Proving the ground-state spin of a ring of 6 sites as a hopping varies

The six sites have one orbital each, and the six bonds are 1–2–3–4–5–6 and 1–6. The Hamiltonian is H = −t Σ hᵢⱼ + U Σ nᵢ↑nᵢ↓, where hᵢⱼ = Σσ (c†ᵢσ cⱼσ + h.c.) hops along a bond. Here t = 1 and U = 6, so energies are in units of t.

Let H(λ) be this Hamiltonian with the hopping on 1–2 multiplied by λ. E(S) is the finite model's lowest energy with four electrons and total spin S. Which spin is lowest at each point of 0.2 ≤ λ ≤ 0.8?

Lower bounds are rounded down, intervals where the spin is proved are rounded inwards, and those that contain a crossing outwards. Percentages come from the printed intervals.

Values on a grid prove nothing in between, but each E is a minimum of functions linear in λ, and so is concave. It therefore lies above the chord through any two lower bounds, between their points, and below the straight line ⟨H(λ)⟩ of any one trial state, whose slope is that state's hopping energy on the scaled bonds per unit λ. The lower bounds below come from verified Cholesky factorizations (the numbers of multiplets are 105 for S = 0 and 105 for S = 1; 0.08 s in all), and the lines from the lowest state at each point, rounded upwards.

λ | E(0) ≥ | line above E(0) | E(1) ≥ | line above E(1) | other spins ≥
0.2 | −4.0090 | −4.0622 + 0.2663λ | −3.8806 | −3.7943 − 0.431λ | −3.0079
0.392 | −3.9737 | −4.0132 + 0.1011λ | −3.9738 | −3.7623 − 0.5393λ | −2.9823
0.4 | −3.9729 | −4.0105 + 0.0942λ | −3.9781 | −3.7605 − 0.5437λ | −2.9815
0.8 | −4.0046 | −3.7978 − 0.2584λ | −4.2385 | −3.635 − 0.7542λ | −2.9763

The lines above E(1) from λ = 0.4 and 0.8 meet at λ ≈ 0.5962, at a height of −4.0847. The nearest rival chord, under E(0), is at −3.9884 there and clears both ends too, so S = 1 on that whole interval. Between λ = 0.2 and 0.392, the chord under E(1) minus the line −4.0622 + 0.2663λ above E(0) goes from 0.12834 to −0.0159896, which gives S = 0 from 0.2 up to 0.370. The points were chosen one at a time, each near the middle of a long stretch that was still open. Using every interval's chords and the lines from its two ends, they decide this much:

point added | proved | share of the range left open
0.2 and 0.8 | S = 0 on (0.2, 0.348); S = 1 on (0.494, 0.8) | 24%
0.4 | S = 0 on (0.2, 0.3909); S = 1 on (0.393, 0.8) | 0.35%
0.392 | S = 0 on (0.2, 0.3916); S = 1 on (0.392, 0.8) | 0.067%

The singlet and the triplet cross somewhere in 0.3916 ≤ λ ≤ 0.3920. At λ = 0.392 their lines' slopes are 0.1011 and −0.5393, so raising λ favours the triplet.